One electron on the bare nuclei of C₃H₇BO₂ (SMILES OB(O)C1CC1)

The 13 nuclei of C₃H₇BO₂ are fixed by this idealized Z-matrix, in bohr and degrees:
O1
B2 O1 2.75
O3 B2 2.75 O1 120
C4 B2 3 O1 120 O3 180
C5 C4 2.85 B2 115 O1 55
C6 C5 2.85 C4 60 B2 105
H7 O1 1.85 B2 105 O3 −90
H8 O3 1.85 B2 105 O1 −90
H9 C4 2.1 B2 121 O1 −90
H10 C5 2.1 C4 117 C6 −105
H11 C5 2.1 C4 115 C6 105
H12 C6 2.1 C4 115 C5 −105
H13 C6 2.1 C4 117 C5 105
One nonrelativistic electron in ℝ³ has H = −½Δ − Σ Zᵢ/rᵢ in atomic units. We enclose the deepest levels of this ion, C₃H₇BO₂⁴⁵⁺.

Bounds are rounded outwards (lower ones down, upper ones up). Percentages come from the printed numbers.

Near a nucleus Z, the other 12 attract by Φ + U₁ + U₂ + …, where the multipole Uₗ has the angular mean square (Mₗrˡ)²/(2l+1), so M₁ is the field. Its 1s level should be near e = −Z²/2 − Φ. Distances are shown rounded, but all sums use them unrounded.
O1: Φ = 5/2.75 + 8/4.76 + 6/4.98 + 6/6.03 + 6/7.06 + 1/1.85 + 1/5.48 + 1/6.22 + 1/5.52 + 1/7.63 + 1/8.93 + 1/7.22 ≈ 7.993, so e ≈ −39.993. The fields, 0.66 from B2, 0.35 from O3, 0.29 from H7, 0.24 from C4 and 8 more, combine to M₁ = 1.41; M₂ = 0.297 and M₃ = 0.153.
B2: Φ = 2×8/2.75 + 6/3 + 6/4.93 + 6/4.92 + 2×1/3.69 + 1/4.46 + 1/5.14 + 1/6.71 + 1/6.69 + 1/5.12 ≈ 11.708, so e ≈ −24.208. The fields, 1.1 from O1, 1.1 from O3, 0.67 from C4, 0.25 from C6 and 8 more, combine to M₁ = 0.277; M₂ = 0.537 and M₃ = 0.297.
O3: Φ = 8/4.76 + 5/2.75 + 6/4.98 + 6/7.11 + 6/6.06 + 1/5.48 + 1/1.85 + 1/6.22 + 1/7.32 + 1/8.96 + 1/7.63 + 1/5.58 ≈ 7.978, so e ≈ −39.978. The fields, 0.66 from B2, 0.35 from O1, 0.29 from H8, 0.24 from C4 and 8 more, combine to M₁ = 1.46; M₂ = 0.289 and M₃ = 0.150.
C4: Φ = 2×8/4.98 + 5/3 + 2×6/2.85 + 2×1/5.68 + 1/2.1 + 2×1/4.24 + 2×1/4.19 ≈ 10.866, so e ≈ −28.866. The fields, 0.74 from C5, 0.74 from C6, 0.56 from B2, 0.32 from O1 and 8 more, combine to M₁ = 1.12; M₂ = 0.320 and M₃ = 0.206.
C5: Φ = 8/6.03 + 5/4.93 + 8/7.11 + 2×6/2.85 + 1/7.13 + 1/7.23 + 1/4.19 + 2×1/2.1 + 1/4.18 + 1/4.20 ≈ 9.622, so e ≈ −27.622. The fields, 0.74 from C4, 0.74 from C6, 0.23 from H10, 0.23 from H11 and 8 more, combine to M₁ = 1.57; M₂ = 0.317 and M₃ = 0.181.
C6: Φ = 8/7.06 + 5/4.92 + 8/6.06 + 2×6/2.85 + 1/8.18 + 1/5.98 + 1/4.23 + 1/4.20 + 1/4.18 + 2×1/2.1 ≈ 9.635, so e ≈ −27.635. The fields, 0.74 from C4, 0.74 from C5, 0.23 from H12, 0.23 from H13 and 8 more, combine to M₁ = 1.57; M₂ = 0.316 and M₃ = 0.181.

Cutting space into disjoint balls and their exterior, with Neumann conditions, lowers every level. For a nucleus alone in a ball of radius d, the slopes of hydrogen's regular s and p solutions at Zd give floors, in units of Z²: O (d = 1.1) has its first two levels above −0.501×64 and −0.151×64; C (d = 0.9) has its first two levels above −0.504×36 and −0.183×36; B (d = 0.8) has its first two levels above −0.53×25 and −0.205×25; H (d = 0.6) has no level under −2.557. In B2's ball the others attract by at most Σ Z/(distance − 0.8) ≈ 2×8/1.95 + 6/2.2 + 6/4.13 + 6/4.12 + 2×1/2.89 + 1/3.66 + 1/4.34 + 1/5.91 + 1/5.89 + 1/4.32, which rounds up to 15.7. The exterior's potential is harmonic, so it is lowest on some ball's surface. For each ball, here are that attraction, the floors under its first two levels, and the floor under the potential on its surface.
ball | others | first | second | surface
O1 | 11.5 | −43.6 | −21.2 | −18.8
B2 | 15.7 | −29.0 | −20.9 | −22.0
O3 | 11.4 | −43.5 | −21.1 | −18.7
C4 | 15.0 | −33.2 | −21.6 | −21.7
C5, C6 | 13.2 | −31.4 | −19.8 | −19.9
H8 (the worst H) | 13.9 | −16.5 | – | −15.6
So at most 6 levels lie under ρ = −22, set by B2's surface, and the ground energy is at least −43.6, against −1058 for the united atom.

With that count, Temple's lower bound lies about σ²/(−22 − e) under the energy of a trial function with variance σ². A plain 1s has σ² ≈ M₁²/Z² + 9M₂²/2Z⁴ + 45M₃²/Z⁶. The factor 1 + Σ Uₗ(1/(lZ²) + r/((l+1)Z)), over l ≤ L, cancels those multipoles and gains about 9M₁²/4Z⁴ + 15M₂²/2Z⁶ + 525M₃²/8Z⁸.
O1: σ² ≈ 1.41²/64 + 0.297²/910 + 0.153²/5825 ≈ 0.031, and with every remainder bounded it is at most 0.032, costing 0.032/18.0 = 0.0018. Polarizing gains 0.0011 + 2.5×10⁻⁶ + 9.2×10⁻⁸, and leaves σ² ≤ 0.00015, 1.5×10⁻⁵, 9.8×10⁻⁶ for L = 1, 2, 3.
B2: σ² ≈ 0.277²/25 + 0.537²/139 + 0.297²/347 ≈ 0.0054, and with every remainder bounded it is at most 0.0057, costing 0.0057/2.21 = 0.0026. Polarizing gains 0.00028 + 0.00014 + 1.5×10⁻⁵, and leaves σ² ≤ 0.0025, 0.00036, 4.8×10⁻⁵ for L = 1, 2, 3.
O3: σ² ≈ 1.46²/64 + 0.289²/910 + 0.150²/5825 ≈ 0.033, and with every remainder bounded it is at most 0.034, costing 0.034/18.0 = 0.0019. Polarizing gains 0.0012 + 2.4×10⁻⁶ + 8.8×10⁻⁸, and leaves σ² ≤ 0.00014, 1.6×10⁻⁵, 1.1×10⁻⁵ for L = 1, 2, 3.
C4: σ² ≈ 1.12²/36 + 0.320²/288 + 0.206²/1037 ≈ 0.035, and with every remainder bounded it is at most 0.036, costing 0.036/6.87 = 0.0052. Polarizing gains 0.0022 + 1.6×10⁻⁵ + 1.7×10⁻⁶, and leaves σ² ≤ 0.00046, 9.5×10⁻⁵, 4.4×10⁻⁵ for L = 1, 2, 3.
C5: σ² ≈ 1.57²/36 + 0.317²/288 + 0.181²/1037 ≈ 0.069, and with every remainder bounded it is at most 0.070, costing 0.070/5.62 = 0.012. Polarizing gains 0.0043 + 1.6×10⁻⁵ + 1.3×10⁻⁶, and leaves σ² ≤ 0.00084, 0.00021, 0.00017 for L = 1, 2, 3.
C6: σ² ≈ 1.57²/36 + 0.316²/288 + 0.181²/1037 ≈ 0.069, and with every remainder bounded it is at most 0.069, costing 0.069/5.64 = 0.012. Polarizing gains 0.0043 + 1.6×10⁻⁵ + 1.3×10⁻⁶, and leaves σ² ≤ 0.00083, 0.00021, 0.00017 for L = 1, 2, 3.

Lehmann's method treats the 6 functions together: if (H−λ)(H−ρ) is negative on the span of m of them, m levels lie between λ and ρ. Terms between sites are bounded by Cauchy–Schwarz. This and Ritz's upper bounds take 0.8 s of interval arithmetic. The table has each level's enclosure without polarization, its widths before rounding as L grows, and the best enclosure.
level | near | L=0 | widths at L=1, 2, 3 | best | width/Φ
1 | O1 | [−39.9951, −39.9933] | 8×10⁻⁶, 7×10⁻⁷, 5×10⁻⁷ | [−39.9944350, −39.9944345] | 6×10⁻⁶%
2 | O3 | [−39.9800, −39.9780] | 8×10⁻⁶, 8×10⁻⁷, 5×10⁻⁷ | [−39.9792660, −39.9792654] | 8×10⁻⁶%
3 | C4 | [−28.8713, −28.8660] | 7×10⁻⁵, 1×10⁻⁵, 6×10⁻⁶ | [−28.868240, −28.868233] | 6×10⁻⁵%
4 | C6 | [−27.648, −27.635] | 0.0002, 5×10⁻⁵, 5×10⁻⁵ | [−27.63968, −27.63962] | 0.0006%
5 | C5 | [−27.635, −27.621] | 0.0002, 5×10⁻⁵, 5×10⁻⁵ | [−27.62614, −27.62609] | 0.0005%
6 | B2 | [−24.2105, −24.2079] | 0.001, 0.0002, 2×10⁻⁵ | [−24.20836, −24.20832] | 0.0003%

The O levels spread over at least 0.0151, from O1 up to O3. The C levels spread over at least 1.24, from C4 up to C5. To more digits C5's e is in [−27.6217914, −27.6217913], so level 5 lies between 0.00429 and 0.00435 below it. The balls' −43.6 was 9.0% too low.